The spin population of Si in triplet SiP⁺ from energy bounds alone

SiP⁺ has a bond of 2.23 Å, with z pointing from Si to P. Ĥ is the Coulomb Hamiltonian of 8 electrons (20 more are frozen) in 8 orbitals: 7σ² 8σ² 9σ² 3π² of Hartree–Fock (ROHF) in cc-pVTZ, and the 3 virtual combinations closest to the STO-3G space. Its rounded integrals define a finite-basis problem, not the continuum one. Energies are in mEh, with totals counted from E(ROHF) = −629.344 Eh. The spin-averaged Fock levels are 7σ −1021 (70% on P), 8σ −781 (62% on Si), 9σ −582 (52% on Si), 3π −414 (84% on P), 4π −112 (84% on Si) and 10σ 95 (56% on Si). Percentages are uncertified weights of orbitals on atoms and, below, of vectors in excitations i → a of the ROHF determinant (only the largest are listed).

ψ is the lowest of 584 ³A₂ states (in C₂v), and A is the spin population of Si, n↑ − n↓ on that atom for the largest S_z. Operators are projected on these states. Atomic orbitals are the valence STO-3G functions, projected on the active orbitals and Löwdin-orthogonalized. Enclose ⟨A⟩ in ψ from the concavity of the lowest energy of Ĥ + λA, using a sharp floor under the second level and these trial states, found anew at each λ in fixed orbitals: configuration interaction truncated by excitation rank. Bounds are rounded outwards. Widths are taken from the printed bounds; other table entries, intermediate steps and diagnostics use unrounded values.

As exceptions, the worked example's bounds on ⟨A⟩, its δ, each λ* and ratios quoted in the text come from the printed numbers. The Ritz bound U is rounded up, and Temple's L down.

The ROHF value is 0.32. A's spectrum lies between A₋ = −2 and A₊ = 4. With ψ as a trial state, the lowest ³A₂ level of Ĥ + λ(A − 0.32) obeys E₀(λ) ≤ E₀(0) + λ(⟨A⟩ − 0.32). So ⟨A⟩ is enclosed by a Ritz bound U ≥ E₀(0) and Temple's L = E − σ²/(β − E) ≤ E₀(±λ), where E and σ are a trial state's mean energy and spread. β is the second level (at λ = 0, 83% 3π → 4π) rounded down, and is proved by an untimed Cholesky factorization after lifting the lowest state. λ is in mEh.

CISDT (280 functions) has U = −49.94. At λ = 100, L = −63.636 − 39.363²/(197 + 63.636) ≈ −69.59, so ⟨A⟩ ≥ 0.32 + (−69.59 + 49.94)/100 ≈ 0.12. At λ = −50, L = −56.924 − 44.628²/(103 + 56.924) ≈ −69.38, so ⟨A⟩ ≤ 0.32 + (−49.94 + 69.38)/50 ≈ 0.71.
λ | E | σ | β | L | ⟨A⟩
−200 | −146.14 | 62.8 | −142 | −1099.55 | ≤ 5.57
−100 | −75.41 | 49.6 | 39 | −96.93 | ≤ 0.79
−50 | −56.92 | 44.6 | 103 | −69.38 | ≤ 0.71
−20 | −51.42 | 42.3 | 126 | −61.52 | ≤ 0.90
−10 | −50.47 | 41.7 | 133 | −59.95 | ≤ 1.33
0 | −49.94 | 41.1 | 139 | −58.90 | –
20 | −50.07 | 40.2 | 153 | −58.03 | ≥ −0.09
50 | −52.94 | 39.4 | 172 | −59.84 | ≥ 0.12
100 | −63.64 | 39.4 | 197 | −69.59 | ≥ 0.12
200 | −100.20 | 43.4 | 174 | −107.06 | ≥ 0.03
500 | −264.21 | 69.2 | −40 | −285.56 | ≥ −0.16

Summed over excited states, the uncertified curvature −E₀″(0) is χ = 2×0.482²/215 (60% 3π → 4π) + 2×0.310²/228 (64% 9σ² → 3π 4π) + 2×0.342²/363 (69% 9σ → 10σ) + 2×0.137²/373 (36% 9σ² → 4π²) + … ≈ 0.00406. If the uncertainty δ = U − L(0) = 8.96 and χ stayed constant, ±λ would give a width of 2δ/λ + χλ, which is least, 0.54, at λ* = √(17.92/0.00406) ≈ 66. Of the actual 0.59, rounding aside, about 48% comes from curvature, 47% from the errors of L and the rest from the error of U. Upper bounds E cannot replace L: doing so at λ = ±1 would claim [0.3508, 0.3548], and miss the true 0.3558.

For each trial space, trying round λ in a range set by λ*, the excitation gap and A's spread, and with the width in units of 0.0363, the distance from ROHF's 0.3195 to the uncertified true 0.3558:
trial | dimension | ms each | δ | λ* | best λ tried | lower | upper | width
ROHF | 1 | <0.1 | 320 | 400 | 200, −50 | −2 | A₊ | 170
CIS | 12 | 0.4 | 310 | 390 | 200, −50 | −1 | A₊ | 140
CISD | 91 | 0.6 | 20 | 99 | 100, −50 | −0.01 | 0.99 | 28
CISDT | 280 | 5 | 9.0 | 66 | 100, −50 | 0.12 | 0.71 | 16
CISDTQ | 496 | 19 | 0.18 | 9.4 | ±10 | 0.318 | 0.396 | 2.1
CISDTQ5 | 580 | 28 | 0.0085 | 2.0 | ±2 | 0.347 | 0.365 | 0.50

From CISDT to CISDTQ5, δ shrinks 1100-fold and the width 33-fold. The ROHF value, 0.3195, is first excluded by CISDTQ5, and that proves that correlation in this space raises ⟨A⟩ by 0.027 to 0.046. ⟨A⟩ is positive, as CISDT is the first to prove. Of the uncertified shift, 0.0363, changes of spin occupation (chiefly 7σ +0.006, 9σ −0.002, 3π −0.038, 4π +0.031 and 10σ +0.002) supply 0.0223. The other 0.0140 is off-diagonal, A_pq times the spin density matrix, with its largest terms from 3π–4π (4×0.366×0.0364 ≈ 0.053), 9σ–10σ (2×0.378×(−0.0332) ≈ −0.025) and 7σ–10σ (2×0.303×(−0.0352) ≈ −0.021).

Varying Si–P, with new orbitals, CISDTQ5 gives:
Si–P | ROHF value | β − U | δ | λ | lower | upper
1.90 Å | 0.483 | 216 | 0.0065 | ±2 | 0.492 | 0.506
2.23 Å | 0.32 | 190 | 0.0085 | ±2 | 0.347 | 0.365
2.60 Å | 0.13 | 141 | 0.0066 | ±2 | 0.141 | 0.159
3.00 Å | 0.027 | 110 | 0.0057 | ±2 | −0.089 | −0.073
3.60 Å | 0.002 | 95 | 0.0077 | ±2 | −0.274 | −0.259

So ⟨A⟩ falls at each step from 1.90 Å to 3.60 Å, and it has opposite signs at 2.60 Å and 3.00 Å.